Heat-bath dynamics of a binary source with two bits of memory

A doubly infinite stationary sequence of bits continues with a 1 after 00, 01, 10 and 11 with probabilities 1/4, 1/4, 1/2 and 3/4. At rate 1 each site is redrawn given all the others. Bound the generator's gap Δ in equilibrium.

All bounds are rounded outwards (lower ones down, upper ones up), and net rates are rounded down. The percentage width comes from the printed bounds, as does the percentage after “at least”, which is rounded down.

Minus the generator is H = Σhᵢ, with projectors hᵢ = 1 − (conditional average over site i). In each context, with a dot for that site, the odds of 0:1 are
9:2 in 00·00
3:2 in 00·01 10·00
9:1 in 00·10 01·00
1:1 in 00·11 11·00
3:1 in 01·01 10·10
6:1 in 01·10
2:3 in 01·11 11·10
1:2 in 10·01
1:3 in 10·11 11·01
2:27 in 11·11

Path coupling gives Δ ≥ κ if a one-site difference between two copies always heals faster, by κ, than it spreads. It spreads to a neighbour at the difference of that neighbour's two flip rates. The worst contexts, one for each net rate:
context | healing rate | spreading rates at offsets −2,−1,1,2 | net
1001·1101 | 1 | 1/2, 1/10, 7/20, 1/2 | −9/20
0111·1101 | 1 | 16/35, 21/116, 7/20, 1/2 | −0.489
0011·1100 | 1 | 2/5, 7/20, 7/20, 2/5 | −1/2
0011·1101 | 1 | 2/5, 7/20, 7/20, 1/2 | −3/5
1011·1101 | 1 | 1/2, 7/20, 7/20, 1/2 | −7/10
So it fails.

On 2 free sites (in parentheses) between fixed ones, the slowest blocks of H are
00(00,01,10,11)01 (and 1 more with this spectrum): [[128,−88,−40,0], [−132,154,0,−22], [−180,0,235,−55], [0,−198,−165,363]]/220, characteristic polynomial x(x − 2)(2200x² − 4400x + 2173), eigenvalues 0, 0.889, 1.11, 2
01(00,01,10,11)10: [[10,−5,−5,0], [−15,27,0,−12], [−15,0,27,−12], [0,−8,−8,16]]/20, eigenvalues 0, 13/20, 27/20, 2
01(00,01,10,11)11 (and 1 more with this spectrum): [[580,−435,−145,0], [−145,493,0,−348], [−435,0,975,−540], [0,−232,−40,272]]/580, characteristic polynomial x(x − 2)(2320x² − 4640x + 2173), eigenvalues 0, 0.748, 1.25, 2
10(00,01,10,11)01: [[16,−8,−8,0], [−12,17,0,−5], [−12,0,17,−5], [0,−15,−15,30]]/20, eigenvalues 0, 17/20, 23/20, 2
11(00,01,10,11)11: [[174,−87,−87,0], [−29,137,0,−108], [−29,0,137,−108], [0,−8,−8,16]]/116, eigenvalues 0, 95/116, 137/116, 2

On 3 free sites, the slowest blocks of H are
01(000,001,010,011,100,101,110,111)10: eigenvalues 0, 0.533, 1.04, 1.36, 1.62, …
01(000,001,010,011,100,101,110,111)11 (and 1 more with this spectrum): eigenvalues 0, 0.539, 1.09, 1.33, 1.68, …
11(000,001,010,011,100,101,110,111)11: [[2900,−870,−1160,0,−870,0,0,0], [−870,3480,0,−1305,0,−1305,0,0], [−580,0,2668,−1044,0,0,−1044,0], [0,−435,−696,2751,0,0,0,−1620], [−870,0,0,0,3480,−1305,−1305,0], [0,−435,0,0,−435,2490,0,−1620], [0,0,−696,0,−435,0,2751,−1620], [0,0,0,−120,0,−120,−120,360]]/1740, eigenvalues 0, 0.574, 1.11, 1.31, 1.65, …

A short certificate, checked exactly, is M = 0.5{h₁,h₂} + 0.5{h₂,h₃} + {h₁,h₃} + ΣᵢΣ_P aᵢ(P) Pᵢ ≥ 0, where h = ΣP, with one projector P for each context:
context | a₁, a₂, a₃ | 1 − Σa
00·00 | 0.4, 0.2, 0.3 | 0.1
00·01 | 0.5, 0.15, 0.25 | 0.1
00·10 | 0.2, 0.1, 0.6 | 0.1
00·11 | 0.15, 0.1, 0.65 | 0.1
01·00 | 0.6, 0.1, 0.2 | 0.1
01·01, 10·01, 10·10, 11·11 | 0.4, 0.15, 0.35 | 0.1
01·10 | 0.5, −0.12, 0.52 | 0.1
01·11 | 0.4, 0.08, 0.42 | 0.1
10·00 | 0.2, 0.2, 0.5 | 0.1
10·11 | 0.45, 0.25, 0.2 | 0.1
11·00 | 0.65, 0.1, 0.15 | 0.1
11·01 | 0.2, 0.25, 0.45 | 0.1
11·10 | 0.45, 0.08, 0.37 | 0.1
The anticommutators have total weight 1 at each distance up to 2, as in H², and farther terms commute and have products ≥ 0. So the translates of M add up to at most H² − 0.1H, and Δ ≥ 0.1.

The transfer matrix on 00, 01, 10, 11 is [[3,1,0,0], [0,0,3,1], [2,2,0,0], [0,0,1,3]]/4. From (x − 1)(16x³ − 8x² − 5x + 2) = 0 its top eigenvalue is 1, with left vector (2, 1, 1, 1) and right (1, 1, 1, 1). So P(000) = 3/10, P(001) = 1/10, P(010) = 3/20, P(011) = 1/20, P(100) = 1/10, P(101) = 1/10, P(110) = 1/20, P(111) = 3/20.

Upper bounds. A test function Σₓe^(ikx)uₓ gives Δ ≤ f/S, its Dirichlet form over its variance, per site. Below, [w] is 1 where the string w occurs and 0 elsewhere. For u = [11] at k = 0, f sums probability × rate × |change|² over one direction of each move that contributes: 00(1→0)10 1/160 × 9/10 × 1; 00(1→0)11 3/160 × 1/2 × 1; 10(1→0)10 1/160 × 3/4 × 1; 10(1→0)11 3/160 × 1/4 × 1; 01(1→0)00 1/160 × 9/10 × 1; 01(1→0)01 1/160 × 3/4 × 1; 01(1→0)10 3/320 × 6/7 × 4; 01(1→0)11 9/320 × 2/5 × 4; 11(1→0)00 3/160 × 1/2 × 1; 11(1→0)01 3/160 × 1/4 × 1; 11(1→0)10 9/320 × 2/5 × 4; 11(1→0)11 27/320 × 2/29 × 4. S is the Fourier sum of the covariances at all distances. The best few distinct bounds from each length of string, with k the best multiple of π/2 or π/3 for each u:
u | mean | covariance at distance 0, 1, … | k | S | f | Δ ≤
[0] | 3/5 | 6/25, 1/25, 9/100 | 0 | 94/125 | 0.173 | 0.231
[00] | 2/5 | 6/25, 7/50, 13/200 | 0 | 114/125 | 3533/8800 | 0.441
[11] | 1/5 | 4/25, 11/100, 29/400 | 0 | 106/125 | 0.194 | 0.229
[010] | 3/20 | 51/400, −9/400, 27/800 | π | 393/1360 | 0.1634 | 0.566
[111] | 3/20 | 51/400, 9/100, 99/1600 | 0 | 1389/2000 | 0.179 | 0.258
[1111] | 9/80 | 639/6400, 459/6400, 81/1600, 891/25600 | 0 | 0.562 | 0.168 | 0.299
Optimizing u on 3, 4, 5, 7, 9 sites (4, 8, 16, 64, 256 parameters, 0.7 s) gives Δ ≤ 0.196, 0.193, 0.192, 0.191, 0.191 at k = 0.

Lower bounds. Let εₘ be the least nonzero level of m consecutive terms with the worst fixed boundary. Terms more than 2 apart commute, so their products are ≥ 0, and ‖h‖ ≤ 1. Squaring the block and adding its translates, as Knabe did, then gives Δ ≥ (mεₘ − 2²)/(m − 2), which no length below makes positive. More flexibly, a semidefinite program makes Σᵢⱼhᵢhⱼ/(m − |i − j|) − γΣhᵢ/m + Y⊗1 − 1⊗Y ≥ 0 on the block, where Y acts on the excited states of m − 1 terms, within each class of strings that they connect. Over all translates Y cancels and only distant products are missing, so H² ≥ γH and Δ ≥ γ.
m | largest matrix | εₘ ≥ | that boundary | unknowns in Y | γ | seconds
3 | 8 | 0.5327 | 01…10 | 96 | 0.120 | 0.08
4 | 16 | 0.4276 | 01…10 | 448 | 0.142 | 0.2
5 | 32 | 0.3626 | 01…11 | 1920 | 0.156 | 3
6 | 64 | 0.3156 | 11…11 | 7936 | 0.166 | 79
7 | 128 | 0.2794 | 11…11 | – | not run | 0.1
8 | 256 | 0.2554 | 11…11 | – | not run | 0.6

What mattered at m = 5. Each version of that inequality is limited by a worst block state (uncertified), whose products at distance 0, 1, … add up to about the best γ, in units of its energy. With Y = 0 it has 21, 10, 38, 10, 21% of its energy on successive terms, whereas Y forces equal shares.
version | % of its energy in the leading contexts | products by distance | γ
Y = 0 | 01·10: 24, 01·11: 19, 11·10: 19, 11·11: 6, the rest: 32 | 1.0000, −0.1527, −0.8378, 0.0036, 0.0004 | 0.0135
no products beyond distance 2 | 11·11: 21, 01·11: 17, 11·10: 17, 10·11: 7, the rest: 38 | 1.000, −0.211, −0.655 | 0.134
full | 01·11: 17, 11·10: 17, 11·11: 17, 00·11: 7, the rest: 42 | 1.000, −0.199, −0.655, 0.007, 0.005 | 0.156

So 0.166 ≤ Δ ≤ 0.191, a width of 13% of the upper bound. The level ε₈ exceeds Δ by at least 33%.